A donor and its image at an impenetrable interface

Let r₁ and r₂ be the distances from z = −1 and z = 1 on the axis. An electron is kept to z > 0, with ψ = 0 on the boundary and H = −½∇² − 0.8/r₁ − 1/r₂ (its own image is neglected), in effective atomic units. Enclose E, the lowest level that is even in y, in the continuum (y, z) plane.

Bounds are rounded outwards (lower ones down, upper ones up), as are the least and greatest ratios before they are added. Gaps come from the printed numbers.

Removing the wall and merging the charges gives E ≥ −162/25. Dropping the image and moving the wall up to the nucleus instead gives E ≤ −2/9.

With ξ, η = (r₁ ± r₂)/2 and ψ = f(ξ)g(η), 2r₁r₂(H − ε)ψ/ψ = α(ξ) + β(η), where
  αf = (1 − ξ²)f″ − ξf′ − (2εξ² + 3.6ξ)f,
  βg = (η² − 1)g″ + ηg′ + (2εη² − 0.4η)g.
For positive f and g that vanish at the wall, min α + min β ≥ 0 proves E ≥ ε, and max α + max β ≤ 0 proves E ≤ ε, since (H − ε)ψ/ψ then has one sign (Barta). Write ε = −p²/2. Put t = (ξ − 1)/(ξ + 1) in f and η = 1 − t in g, with derivatives in t from now on. The form f = e^(−pξ)(ξ + 1)^σ u(t), with σ = 1.8/p − 0.5, keeps α bounded. When a quotient's numerator and denominator are expanded in t^j(1 − t)^(n − j), it is a weighted mean of the ratios of their coefficients.

At p = 2.15:
  7396αu = −(7396t − 14792t² + 7396t³)u″ − (3698 − 73409.6t + 6106t²)u′ + (22216.81 + 406t)u,
  u = 1,
  α = (22216.81 + 406t)/7396,
  with ratios 22216.81/7396 ≈ 3.0039, 22622.81/7396 ≈ 3.0588.
  βg = −(2t − t²)g″ − (1 − t)g′ − (5.0225 − 9.645t + 4.6225t²)g, and a finite β needs g″(1) = 0,
  g = (1 − t)(32 − 33t + 27t² − 11t³ + 3t⁴) = 32 − 65t + 60t² − 38t³ + 14t⁴ − 3t⁵,
  β = (−95.72 + 114.3825t − 151.8125t² + 184.205t³ − 170.97t⁴ + 79.7825t⁵ − 13.8675t⁶)/(32 − 33t + 27t² − 11t³ + 3t⁴),
  with ratios −95.72/32 ≈ −2.9913, −459.9375/159 ≈ −2.8927, −1015.7/342 ≈ −2.9699, −1193.62/407 ≈ −2.9327, −821.205/282 ≈ −2.9121, −319.2/108 ≈ −2.9556, −54/18 ≈ −3.0000.
Since 3.003 − 3.000 > 0, E ≥ −2.3113.

At p = 2.11:
  89042αu = −(89042t − 178084t² + 89042t³)u″ − (44521 − 866720.48t + 70685t²)u′ + (248031.8082 + 4619t)u,
  u = 60 − t,
  α = (14926429.492 − 837612.2882t + 66066t²)/[89042(60 − t)],
  with ratios 14926429.492/5342520 ≈ 2.7939, 29015246.6958/10595998 ≈ 2.7383, 14154883.2038/5253478 ≈ 2.6944.
  βg = −(2t − t²)g″ − (1 − t)g′ − (4.8521 − 9.3042t + 4.4521t²)g,
  g = (1 − t)(30 − 31t + 26t² − 11t³ + 3t⁴) = 30 − 61t + 57t² − 37t³ + 14t⁴ − 3t⁵,
  β = (−84.563 + 87.5411t − 107.1478t² + 149.2974t³ − 157.6571t⁴ + 76.8857t⁵ − 13.3563t⁶)/(30 − 31t + 26t² − 11t³ + 3t⁴),
  with ratios −84.563/30 ≈ −2.8188, −419.8369/149 ≈ −2.8177, −937.8873/321 ≈ −2.9218, −1095.1428/383 ≈ −2.8594, −745.6857/266 ≈ −2.8033, −288.8/102 ≈ −2.8314, −49/17 ≈ −2.8824.
Since 2.794 − 2.803 < 0, E ≤ −2.2260.

Polynomials fitted to flatten α and β do better, and are checked exactly. Numerical solutions guide the fits and each ε. The ranges are taken at ε ≈ E, and gaps are relative to the free level's binding 2 for charge 1. Degree 2 was dropped as too coarse.
degree | range of α | range of β | lower | upper | relative gap | seconds
3 | 3.5e-6 | 0.59 | −2.70 | −1.89 | 0.41 | 0.2
4 | 2.9e-7 | 0.27 | −2.43 | −2.11 | 0.16 | 0.1
6 | 3.1e-9 | 0.0043 | −2.2711 | −2.2663 | 0.0024 | 0.1
8 | 5.2e-11 | 5.8e-5 | −2.268715 | −2.268652 | 3.2e-5 | 0.1
11 | 1.9e-13 | 2.0e-7 | −2.26868415 | −2.26868393 | 1.1e-7 | 0.2
α and β approach the separation constants 2.898 and −2.898 (uncertified).

Varying the nucleus's z:
nucleus's z | lower | upper
0.7 | −2.1473 | −2.1472
0.9 | −2.2511 | −2.2510
1 | −2.2687 | −2.2686
1.4 | −2.2580 | −2.2579